Lower bounds from smaller clusters, for a biexciton with hole masses 3 and 1 and electron masses 5 and 3 in a plane

Four point charges move in a continuous plane, with H = Σ pᵢ²/2mᵢ + Σᵢ<ⱼ qᵢqⱼ/rᵢⱼ and ħ = 1. Particles 1 to 4 have charges −1, +1, −1, +1 and masses 5, 3, 3, 1. E is the bottom of the spectrum, at zero total momentum. Labels such as 12 name groups of particles. Bound E by splitting H.

Bounds are rounded outwards (lower ones down, upper ones up). Gaps, and percentages of them, come from the printed numbers.

If H is split into pieces, E is at least the sum of their ground energies. An attraction −g/r with kinetic energy νk²/2, where the momentum k is conjugate to the separation, has the ground energy −2g²/ν. An isolated pair has ν = 1/mᵢ + 1/mⱼ:
attracting pairs | g | ν | energy alone
12 | 1 | 8/15 | −3.75
14 | 1 | 1.2 | −5/3
23 | 1 | 2/3 | −3
34 | 1 | 4/3 | −1.5

Drop the repulsions (13, 24) and divide each particle's kinetic energy equally among its attractions. Rounded down, the pairs get ν₁₂ = 4/15; ν₁₄ = 0.6; ν₂₃ = 1/3; ν₃₄ = 2/3, so E ≥ −2[1/(4/15) + 1/0.6 + 1/(1/3) + 1/(2/3)] ≥ −19.834. Better, particle 1 gives all to 12; 2 gives 0.7 to 12 and 0.3 to 23; 3 gives all to 23; 4 gives 0.5 to 14 and 0.5 to 34. Then ν₁₂ = ν₂₃ = 13/30; ν₁₄ = ν₃₄ = 0.5, and E ≥ −2[2 × 1/(13/30) + 2 × 1/0.5] ≥ −17.231.

At zero total momentum p₁ can be eliminated, and any combination Σcₙpₙ with cⱼ − cᵢ = 1 (and c₁ = 0) is conjugate to the separation of i and j. A semidefinite program picks
k₁₂ = p₂ + 0.58p₃ + 0.37p₄, ν₁₂ = 0.46
k₁₄ = 0.14p₂ + 0.25p₃ + p₄, ν₁₄ = 0.741
k₂₃ = −0.31p₂ + 0.69p₃ + 0.21p₄, ν₂₃ = 0.534
k₃₄ = −0.08p₂ − 0.31p₃ + 0.69p₄, ν₃₄ = 0.77
To three decimals, Σνk² is 0.531p₂² + 0.529p₃² + 1.194p₄² + 0.395p₂·p₃ + 0.393p₂·p₄ + 0.393p₃·p₄, and twice the kinetic energy is 0.533p₂² + 0.533p₃² + 1.2p₄² + 0.4p₂·p₃ + 0.4p₂·p₄ + 0.4p₃·p₄. Unrounded, the latter minus the former is positive semidefinite. So E ≥ −2[1/0.46 + 1/0.741 + 1/0.534 + 1/0.77] ≥ −13.390.

A triple can also keep part of a repulsion. Each takes a positive part of the kinetic form, which fixes its three ν (rounded here, with their shares of the isolated values; the rest of each is spent in triples that lack that pair). Its energy is at least inf (hφ)/φ for its Hamiltonian h and any φ > 0 (Barta). Here log φ is a polynomial of 255 terms in compactified distances, and Bernstein expansions verify the infimum. With optimized shares:
124: potential −0.38/r₁₂ − 0.67/r₁₄ + 0.59/r₂₄, with ν₁₂ = 0.1999 (37%), ν₁₄ = 0.5417 (45%), ν₂₄ = 0.2352 (18%). Its pair 14 alone would have −1.657, and the triple is above −1.6827.
123: potential −0.62/r₁₂ − 0.72/r₂₃ + 0.8/r₁₃, with ν₁₂ = 0.3272 (61%), ν₂₃ = 0.4417 (66%), ν₁₃ = 0.1221 (23%). Its pair 12 alone would have −2.350, and the triple is above −2.6192, by a smaller φ of 107 terms.
234: potential −0.28/r₂₃ − 0.59/r₃₄ + 0.41/r₂₄, with ν₂₃ = 0.2000 (30%), ν₃₄ = 0.5949 (45%), ν₂₄ = 0.1776 (13%). Its pair 34 alone would have −1.170, and the triple is above −1.1917.
134: potential −0.33/r₁₄ − 0.41/r₃₄ + 0.2/r₁₃, with ν₁₄ = 0.4855 (40%), ν₃₄ = 0.5543 (42%), ν₁₃ = 0.0249 (4.7%). Its pair 34 alone would have −0.6065, and the triple is above −0.9919, by a smaller φ of 71 terms.
So E ≥ −1.6827 − 2.6192 − 1.1917 − 0.9919 ≥ −6.486.

From above, 200 correlated Gaussians give E ≤ −5.527, in ball arithmetic. Relative to that energy:
pieces | E ≥ | gap | seconds
pairs, equal shares | −19.834 | 259% | –
pairs, tuned shares | −17.231 | 212% | –
pairs, mixed momenta | −13.390 | 142% | 0.02
triples | −6.486 | 17% | 260
Thus −6.486 ≤ E ≤ −5.527, from the row for triples. Triples close 88% of the gap that pairs leave.

The rest is uncertified. The triples' own trial energies add up to −6.265, so up to about 23% of their gap comes from bounding them, and the rest from the splitting. With the repulsions dropped, the best triples would give about −12.8. In the Gaussian state the repulsion is 2.14 (13) and 1.86 (24), or 51% of the pairs' gap of 7.863. Each triple's mean in that state exceeds its bound. The last column is the loss, relative to |E|, of the best splitting without that triple and its copies.
triple | mean | excess, over all copies | loss without it
124 | −1.4181 | 0.2646 | 13%
123 | −2.3658 | 0.2534 | 33%
234 | −0.9609 | 0.2308 | 8.1%
134 | −0.7829 | 0.2090 | 3.8%

The relaxations' optimal ⟨1/r⟩, beside the Gaussian state's:
pairs | coupling | pairs' optimum | triples' optimum | Gaussians
12 | −1 | 8.70 | 5.8 | 6.30
13 | +1 | dropped | 1.9 | 2.14
14 | −1 | 5.40 | 3.0 | 2.39
23 | −1 | 7.49 | 4.1 | 3.58
24 | +1 | dropped | 1.5 | 1.86
34 | −1 | 5.19 | 3.1 | 2.79